Weighted clusters for the spin-1/2 J–Q model on the pendant-spin square lattice, J = (1, 0.5), Q = 5

Spins 1/2 sit on the infinite square lattice with one extra site hanging from every site. Its 2D cell has two sites (A, B), and A(1,0) is A shifted by (1,0) cells. Each cell's three bonds form two symmetry classes:
class 1, J₁ = 1: A–A(1,0), A–A(0,1) (making a connected net)
class 2, J₂ = 0.5: A–B (to the pendant sites, making dimers)
H = Σ J Sᵢ·Sⱼ − Q Σ R counts each bond once, with Q = 5 and ħ = 1. Each cell has a term R on the ring A–A(0,1)–A(1,1)–A(1,0). On a ring 1–2–3–4, R = Π₁₂Π₃₄ + Π₁₄Π₂₃, with the singlet projector Πᵢⱼ = 1/4 − Sᵢ·Sⱼ. Bound the ground-state energy per site, e.

Bounds are rounded outwards (lower ones down, upper ones up). Unless stated otherwise, gaps and percentages come from the printed numbers.

Let c₁, c₂ be the means of ⟨S·S⟩ over each class and r that of ⟨R⟩ over the rings. Then e = c₁ + 0.25 c₂ − 2.5 r. One bond has S·S = −3/4, 1/4 at total spin 0, 1, with levels −0.75, 0.25 in class 1; −0.375, 0.125 in class 2. R lies between 0 and 3/2. Term by term, e ≥ −0.75 − (1/2) × 0.375 − (1/2) × 7.5 = −4.6875.

Any state bounds e from above. These repeat a unit along the given cell vectors, perhaps with commuting or disjoint gates on top, so that interval arithmetic can evaluate them on the infinite lattice.
optimized unit | repeated by | e ≤
four unentangled spins | (1,1) (1,−1) | −1.5625 + 10⁻⁶
one 16-site cluster | (2,2) (2,−2) | −2.1940
one 16-site cluster joined by two 4-site gates | (2,2) (2,−2) | −2.2961

For Anderson's cluster bound, spread one cell's total couplings, 2 for c₁, 0.5 for c₂ and −5 for r, over the matching terms in a cluster, to make an operator W. Averaged over its symmetry copies, ⟨W⟩ = 2e in the ground state, so e ≥ λ/2 for its lowest eigenvalue λ. The weights can be tuned, and other terms added with weights that cancel over equivalent places, since neither changes that average. These are six of 38 clusters tried with tuned weights, each the best trade-off of bound and simplicity in its size range, except V, picked as a weaker contrast:
I, a class-1 bond with five of its eight neighbours: A, A(1,0), B, A(0,1), A(0,−1), A(1,1), A(1,−1)
II, A with its five neighbours and two further sites: A, A(−1,0), A(1,0), A(0,1), A(0,−1), B, A(−1,1), A(−1,−1)
III, A with its five neighbours and four further sites: A, B, A(1,0), A(−1,0), A(0,1), A(0,−1), A(1,1), A(1,−1), A(−1,1), A(−1,−1)
IV, a class-1 bond with its eight neighbours and two further sites: A, A(1,0), B, A(0,1), A(0,−1), B(1,0), A(1,1), A(1,−1), A(−1,0), A(2,0), A(−1,1), A(−1,−1)
V, A with four of its five neighbours and eight further sites: A, A(1,0), A(−1,0), A(0,1), A(0,−1), A(1,1), A(1,−1), A(−1,1), A(−1,−1), B(1,1), B(1,−1), B(−1,1), B(−1,−1)
VI, a class-1 bond with its eight neighbours and six further sites: A, A(1,0), B, B(1,0), A(−1,0), A(2,0), A(−2,0), A(3,0), A(0,1), A(0,−1), A(1,1), A(1,−1), A(−1,1), A(−1,−1), A(2,1), A(2,−1)

The table has certified lower bounds on e, with the number of free weights in brackets. The gap is from a row's best bound to the best trial state's energy, relative to 1.9836, that state's depth below the infinite-temperature energy −0.3125.
cluster | sites | bonds by class | equal weights | tuned weights | added pair terms | added four-site terms | gap | seconds
I | 7 | 7+1 | −3.7825 | −3.1713 (3) | −3.1681 (6) | −3.1649 (20) | 44% | <0.1
II | 8 | 8+1 | −3.7326 | −2.7578 (4) | −2.7352 (11) | −2.7337 (64) | 22% | 0.3
III | 10 | 12+1 | −2.9341 | −2.6534 (1) | −2.6046 (3) | −2.6008 (11) | 15% | 0.3
IV | 12 | 13+2 | −2.9048 | −2.6437 (9) | −2.5780 (30) | not run | 14% | 1
V | 13 | 12+4 | −2.9543 | −2.7249 (1) | −2.6699 (3) | −2.6677 (11) | 19% | 1
VI | 16 | 19+2 | −2.9244 | −2.5867 (7) | −2.5274 (25) | not run | 12% | 19
On VI, tuned weights close 54% of the gap from −2.9244 and added pair terms 9.4%. The 12 sites of IV beat the 13 of V by 0.0897.

Number the sites of VI from 1 to 16. Each row's terms share its weight evenly.
for | terms | equal weight | mean in a ground state of that W | tuned weight
c₁ | 1–2 | 2/19 | −0.113 | 2.18
c₁ | 1–5, 2–6 | 4/19 | −0.481 | 2.13
c₁ | 1–9, 1–10, 2–11, 2–12 | 8/19 | −0.322 | 1.37
c₁ | 5–7, 6–8 | 4/19 | −0.058 | 0.86
c₁ | 5–13, 5–14, 6–15, 6–16 | 8/19 | −0.337 | −0.77
c₁ | 9–11, 10–12 | 4/19 | −0.130 | −1.57
c₁ | 9–13, 10–14, 11–15, 12–16 | 8/19 | −0.599 | −2.2
c₂ | 1–3, 2–4 | 0.5 | −0.059 | 0.5
r | 1–9–11–2, 10–1–2–12 | −5/3 | 0.594 | −2.04
r | 2–11–15–6, 5–13–9–1, 12–2–6–16, 14–5–1–10 | −10/3 | 1.244 | −2.96
Equal weights let r be 0.594 on 1–9–11–2 but 1.244 on the equivalent 2–11–15–6. Tuning gives these two terms the weights −1.0 and −0.74, and both means become 0.886 in a mixture of the tuned W's lowest states. For total Sᶻ = 0, 1, 2, 3, 4, W's lowest levels are −5.1735, −5.1642, −5.1462, −5.1182, −5.0272, and no other sector goes below the least of them. With these rounded weights, interval Cholesky factorization proves W ≥ −5.1736, so e ≥ −2.5868. The table's −2.5867 comes from a separate certificate, with the weights tuned to seven decimals.

That optimum still tells apart operators that the lattice makes equivalent. Added terms equalize the sets (a), (b) and (c) in turn, each the best of up to four tried, using eleven of the 18 further free weights.
set | added terms | mean just before its turn | weight
(a) | S·S on 1–15, 1–16, 2–13, 2–14 | −0.108 | 0.521
(a) | S·S on 5–11, 5–12, 6–9, 6–10 | −0.155 | −0.049
(a) | S·S on 7–9, 7–10, 8–11, 8–12 | −0.269 | −0.248
(a) | S·S on 9–12, 10–11 | −0.181 | −0.124
(a) | S·S on 9–14, 10–13, 11–16, 12–15 | −0.183 | −0.1
(b) | S·S on 1–6, 2–5 | 0.129 | −0.1
(b) | S·S on 1–7, 2–8 | 0.111 | −0.449
(b) | S·S on 9–10, 11–12 | 0.148 | 0.338
(b) | S·S on 9–15, 10–16, 11–13, 12–14 | 0.144 | −0.015
(b) | S·S on 13–14, 15–16 | 0.195 | 0.226
(c) | S·S on 1–11, 1–12, 2–9, 2–10 | 0.156 | −0.253
(c) | S·S on 1–13, 1–14, 2–15, 2–16 | 0.153 | −0.853
(c) | S·S on 5–9, 5–10, 6–11, 6–12 | 0.161 | 0.606
(c) | S·S on 7–13, 7–14, 8–15, 8–16 | 0.188 | 0.5
The ten earlier weights are now 1.828, 2.298, 1.469, 0.927, −0.446, −1.829, −2.247, 0.5, −2.265, −2.735. With this rounding, W ≥ −5.0761, so e ≥ −2.5381, a gain of 0.0487. With unrounded weights, the three steps bring 60%, 25% and 15% of the gain. The table's −2.5274 comes from a separate certificate, with all 25 free weights tuned to seven decimals.

The best lower bound is the table's entry for VI with added pair terms, whose certificate isn't printed. So −2.5274 ≤ e ≤ −2.2961, which is 0.7336 to 0.9649 below the unentangled state's −1.5625. Diagonalizing 20 sites with periods (3,−1) (1,3) gives an uncertified −2.4583.
uncertified mean | optimum of cluster VI | best trial state | difference × coefficient in e
c₁ | −0.3246 | −0.3193 | 0.0053
c₂ | −0.1198 | −0.1736 | −0.0135
r | 0.8691 | 0.7734 | 0.2393
The last column adds up to 0.2311, which differs from cluster VI's gap of 0.2313 owing to rounding.

Retuning cluster IV, without added terms, at other values of Q gives these bounds, beside its uncertified means:
Q | e ≥ | c₁ | c₂ | r
2 | −1.2910 | −0.35 | −0.17 | 0.89
3 | −1.7399 | −0.35 | −0.15 | 0.90
4 | −2.1912 | −0.35 | −0.13 | 0.90
6 | −3.0969 | −0.35 | −0.12 | 0.91
7 | −3.5505 | −0.35 | −0.11 | 0.91
9 | −4.4586 | −0.34 | −0.10 | 0.91
Used as a trial state at another Q, the original ground state has energy e + (−0.5 r)(Q − 5), which can't be below that row's bound. Since e ≤ −2.2961, Q = 9 gives r ≤ (−4.4586 + 2.2961)/(−2) ≤ 1.082 and Q = 2 gives r ≥ (−1.2910 + 2.2961)/1.5 ≥ 0.670.